Two-electron density-matrix bounds for quartet FeN at 2.2 Å, (13e, 10o)

The bond is stretched from 1.54 to 2.2 Å. H is the Coulomb Hamiltonian of 13 electrons in the 10 natural orbitals of a ⁴A₁ CASSCF/cc-pVDZ solution, with 10 inner orbitals (6 a₁, 2 b₁, 2 b₂) kept full. This finite model is defined by its integrals in double precision, and its lower bounds say nothing about the continuum.

Orbitals (C2v labels; main atomic weights):
1 (a₁): N 2sσ
2 (a₂): Fe 3dδ
3 (a₁): N 2pσ
4 (b₁), 5 (b₂): π; Fe 3d 54%, N 2p 46%
6 (a₁): σ on Fe; Fe 4s 62%, Fe 3d 23%, non-valence 13%
7 (a₁): σ on Fe; Fe 3d 73%, Fe 4s 14%
8 (a₁): Fe 3dδ
9 (b₁), 10 (b₂): π*; N 2p 52%, Fe 3d 46%

The determinant Φ with occupations |2222211100⟩ and unpaired spins up lies at −1316.3025 hartree. E is H's lowest quartet eigenvalue, in millihartree (mEh) from there, and −E will be called the correlation energy. How closely does each positivity condition bound E, and what does it forbid?

Energy bounds are rounded outwards (lower ones down, upper ones up). The gaps and percentages that follow come from the printed numbers, and are rounded down where marked ≥.

⟨H⟩ is linear in the one- and two-electron density matrices (the moments), so its minimum under conditions that every state obeys is a lower bound, here certified in interval arithmetic. The minimizing moments are called the optimum. With annihilators a, occupations n = a†a and their total N, ⟨B†B⟩ ≥ 0 for any linear combination B of monomials aa (D), a†a† (Q) or a†a (G). For aaa (T1) or a†aa (T2), the three-electron terms cancel in ⟨B†B + BB†⟩ ≥ 0. T2′ is ⟨B†B + CC†⟩ ≥ 0, where C is of type a†aa and B adds single annihilators to it. The moments are averaged over the quartet (Ψ's below, too), and obey the sum rules ⟨S²⟩ = 15/4 and ⟨X(N − 13)⟩ = 0 for X = 1 or a†a. So the 13 electrons form 45/2 singlet and 111/2 triplet pairs, and the 7 holes 6 and 15. The 755 distinct moments fill blocks of these sizes.
operators | A₁ | A₂ | B₁ | B₂
D, Q, spin 0 | 22 | 9 | 12 | 12
D, Q, spin 1 | 12 | 9 | 12 | 12
G, spin 0 | 34 | 18 | 24 | 24
G, spin 1 | 34 | 18 | 24 | 24
T1, spin 1/2 | 93 | 73 | 82 | 82
T1, spin 3/2 | 24 | 32 | 32 | 32
T2, spin 1/2 | 284 | 220 | 248 | 248
T2, spin 3/2 | 117 | 105 | 114 | 114

H couples Φ by V = 467 mEh to a function with occupations |2221111111⟩ that lies Δ = 678 above it, so those two alone reach about Δ/2 − √(V² + Δ²/4) = −238. Full CI (2,272 ⁴A₁ functions) gives a state Ψ with the leading weights |2222211100⟩ 0.168, |2221111111⟩ 0.152, |2221211110⟩ 0.127, |2222111101⟩ 0.127, |2220211120⟩ 0.097, |2222011102⟩ 0.097 and occupations 2.000, 1.999, 1.997, 1.152, 1.152, 1.002, 1.000, 1.000, 0.849, 0.849. With such a weight, Φ may lie well above the Hartree–Fock determinant, which would make relative gaps look smaller. Another quartet lies only about 6.2 mEh higher, so an optimum may resemble a mixture of states more than Ψ. Ψ proves E ≤ −524.69 and is numerically exact, so a lower bound's gap to that is its own slack. Among cheaper upper bounds, CISD (186 functions) gives −416, CISDT (828 functions) gives −494 and CISDTQ (1,723 functions) gives −524.64, with excitations counted by orbital occupations.

In the ladder, Pauli caps each spin orbital at one electron. An eigenvalue is the least value of a condition's mean square over B with coefficients of norm 1, and the last column has those below −10⁻⁵ of the next two conditions, at each optimum.
conditions | E ≥ | gap | gap over −E | seconds | eigenvalues
D | −19382 | 18857.31 | 3594% | 0.1 | Q −5.5, G −27
D+Pauli | −16947 | 16422.31 | 3130% | 0.2 | Q −1.0, G −10
DQ | −3589 | 3064.31 | 584% | 0.2 | G −2.4, T1 −0.50
DG | −698.9 | 174.21 | 33% | 0.3 | Q −0.33, T1 −0.19
DQG | −563.7 | 39.01 | 7.4% | 0.3 | T1 −0.13, T2 −0.19
DQG+T1 | −560.4 | 35.71 | 6.8% | 0.8 | T2 −0.096, T2′ −0.12
DQG+T2 | −540.42 | 15.73 | 3.0% | 6.9 | T1 −0.0076, T2′ −0.015
DQG+T1+T2 | −540.18 | 15.49 | 3.0% | 7.3 | T2′ −0.015
DQG+T1+T2′ | −537.21 | 12.52 | 2.4% | 8.1 | –

D alone lets orbital 1 [N 2sσ] hold 6.07 electrons, and Pauli closes 13% of the D gap.

The D+Pauli optimum violates Q, for example on orbital 8 [Fe 3dδ]. For B = a†₈↑a†₈↓, B†B = (1−n₈↑)(1−n₈↓) = 1 − n₈↑ − n₈↓ + n₈↑n₈↓ has the rounded mean 0.000 in Ψ, but −1.000 in that optimum. In all, Q closes 81% of the D+Pauli gap. Imposing this inequality alone gains next to nothing.

The DQ optimum violates G, for example on orbitals 5 [π] and 10 [π*]. Take B₁ = a†₁₀↑a₅↓ and B₂ = a†₅↑a₁₀↓.
rounded mean of | Ψ | DQ
B₁†B₁ = n₅↓(1−n₁₀↑) = n₅↓ − n₅↓n₁₀↑ | 0.515 | −0.123
B₂†B₂ = (1−n₅↑)n₁₀↓ = n₁₀↓ − n₅↑n₁₀↓ | 0.363 | −0.127
B₁†B₂ = a†₅↓a₁₀↑a†₅↑a₁₀↓ = −a†₅↑a†₅↓a₁₀↓a₁₀↑ | 0.309 | 0.934
The last column's −0.127 for B₂ is already impossible, and the cross term makes it worse. For B = B₁ − B₂, ⟨B†B⟩ = −0.123 − 0.127 − 2×0.934 = −2.118, against 0.260 in Ψ. In all, G closes 99% of the DQ gap. Imposing this 2×2 block alone gains next to nothing. All of G on these 2 orbitals gives E ≥ −3584, or 0.2% of the gain from G.

Q closes 78% of the DG gap. Its eigenvalue −0.33 at that optimum belongs to B = 0.51 a†₃↑a†₃↓ + 0.49 a†₁↑a†₁↓ + 0.27 a†₈↑a†₈↓ + 0.26 a†₉↑a†₉↓ + 0.26 a†₁₀↑a†₁₀↓ + …

The DQG optimum violates T1, for example on orbitals 4 [π] and 9 [π*]. For B = a₉↓a₉↑a₄↑ (braces are anticommutators), {B†, B} = n₄↑n₉↑n₉↓ + (1−n₄↑)(1−n₉↑)(1−n₉↓) = 1 − n₄↑ − n₉↑ − n₉↓ + n₄↑n₉↑ + n₄↑n₉↓ + n₉↑n₉↓ has the rounded mean 0.000 in Ψ, but −0.022 in that optimum. In all, T1 closes 8.5% of the DQG gap. Imposing this inequality alone gains next to nothing. All of T1 on these 2 orbitals gains next to nothing.

The DQG optimum violates T2, for example on orbitals 4 [π], 6 [σ on Fe] and 9 [π*]. Take B₁ = a†₆↓a₉↓a₉↑, B₂ = a†₆↑a₉↑a₄↑ and B₃ = a†₆↓a₉↓a₄↑.
rounded mean of | Ψ | DQG
{B₁†, B₁} = (1−n₆↓)n₉↑n₉↓ + n₆↓(1−n₉↑)(1−n₉↓) = n₆↓ − n₆↓n₉↑ − n₆↓n₉↓ + n₉↑n₉↓ | 0.319 | 0.251
{B₂†, B₂} = n₄↑(1−n₆↑)n₉↑ + (1−n₄↑)n₆↑(1−n₉↑) | 0.141 | 0.074
{B₃†, B₃} = n₄↑(1−n₆↓)n₉↓ + (1−n₄↑)n₆↓(1−n₉↓) | 0.060 | 0.049
{B₁†, B₂} = −[n₉↑ + (1−n₉↑)]a†₆↑a†₉↓a₆↓a₄↑ = −a†₆↑a†₉↓a₆↓a₄↑ | 0.182 | 0.068
{B₁†, B₃} = [(1−n₆↓)n₉↓ − n₆↓(1−n₉↓)]a†₉↑a₄↑ = −(n₆↓ − n₉↓)a†₉↑a₄↑ | 0.090 | 0.052
{B₂†, B₃} = −[n₄↑ + (1−n₄↑)]a†₆↓a†₉↑a₉↓a₆↑ = −a†₆↓a†₉↑a₉↓a₆↑ | 0.020 | −0.062
For B = B₁ − 2B₂ − 2B₃, the last column gives ⟨B†B + BB†⟩ = 0.251 + 4×0.074 + 4×0.049 − 4×0.068 − 4×0.052 − 8×0.062 = −0.233, against 0.195 in Ψ. In all, T2 closes 60% of the DQG gap. Imposing this 3×3 block alone gains next to nothing. All of T2 on these 3 orbitals gains next to nothing.

The DQG+T1 optimum violates T2, for example on orbitals 1 [N 2sσ], 2 [Fe 3dδ] and 3 [N 2pσ]. Take B₁ = a†₃↓a₂↑a₁↑ and B₂ = a†₁↓a₂↑a₁↑.
rounded mean of | Ψ | DQG+T1
{B₁†, B₁} = n₁↑n₂↑(1−n₃↓) + (1−n₁↑)(1−n₂↑)n₃↓ = n₃↓ + n₁↑n₂↑ − n₁↑n₃↓ − n₂↑n₃↓ | 0.00124 | 0.05071
{B₂†, B₂} = n₁↑(1−n₁↓)n₂↑ + (1−n₁↑)n₁↓(1−n₂↑) | 0.00004 | 0.00025
{B₁†, B₂} = −[n₁↑n₂↑ − (1−n₁↑)(1−n₂↑)]a†₁↓a₃↓ = (1 − n₁↑ − n₂↑)a†₁↓a₃↓ | −0.00003 | 0.00398
In the last column the cross term's size exceeds the Cauchy–Schwarz limit √(0.05071×0.00025) = 0.00356. For B = B₁ − 10B₂, ⟨B†B + BB†⟩ = 0.05071 + 100×0.00025 − 20×0.00398 = −0.00389, against 0.00584 in Ψ. In all, T2 closes 57% of the DQG+T1 gap. Imposing this 2×2 block alone gains next to nothing. All of T2 on these 3 orbitals gains next to nothing.

T2′ closes 19% of the DQG+T1+T2 gap. Its eigenvalue −0.015 at that optimum belongs to B = 0.55 a₇↑ + 0.41 a₃↑ + 0.21 a†₂↓a₇↓a₂↑ + 0.20 a₆↑ − 0.18 a†₈↓a₈↑a₇↓ + …

The optima's moments, here and above, are uncertified. In this selection, n with no arrow counts both spins, and S is an orbital's spin.
rounded mean of | Ψ | DQG+T1+T2′ | DQG+T1 | DQG | DQ
n₁ | 2.000 | 1.998 | 1.996 | 1.995 | 1.467
n₂ | 1.999 | 1.414 | 1.307 | 1.314 | 1.999
n₃ | 1.997 | 1.894 | 1.814 | 1.776 | 1.133
n₄, n₅ | 1.152 | 1.266 | 1.360 | 1.388 | 1.045
n₆ | 1.002 | 1.048 | 1.068 | 1.103 | 1.734
n₇ | 1.000 | 1.045 | 1.061 | 1.014 | 1.203
n₈ | 1.000 | 1.247 | 1.226 | 1.237 | 1.299
n₉, n₁₀ | 0.849 | 0.911 | 0.903 | 0.893 | 1.037
a†₉↑a†₉↓a₄↓a₄↑ | −0.309 | −0.275 | −0.255 | −0.260 | −0.934
a†₉↑a†₉↓a₁↓a₁↑ | −0.005 | −0.005 | −0.009 | −0.008 | 0.000
a†₄↑a†₄↓a₁↓a₁↑ | 0.004 | 0.004 | 0.007 | 0.007 | 0.000
S₆·S₇ | 0.248 | 0.204 | 0.181 | 0.160 | 0.011
S₇·S₈ | 0.248 | 0.167 | 0.152 | 0.153 | −0.078

So −537.21 ≤ E ≤ −524.69. CISD provably holds at least 416/563.7 ≥ 73.7% of the correlation energy by DQG, and 416/537.21 ≥ 77.4% by DQG+T1+T2′.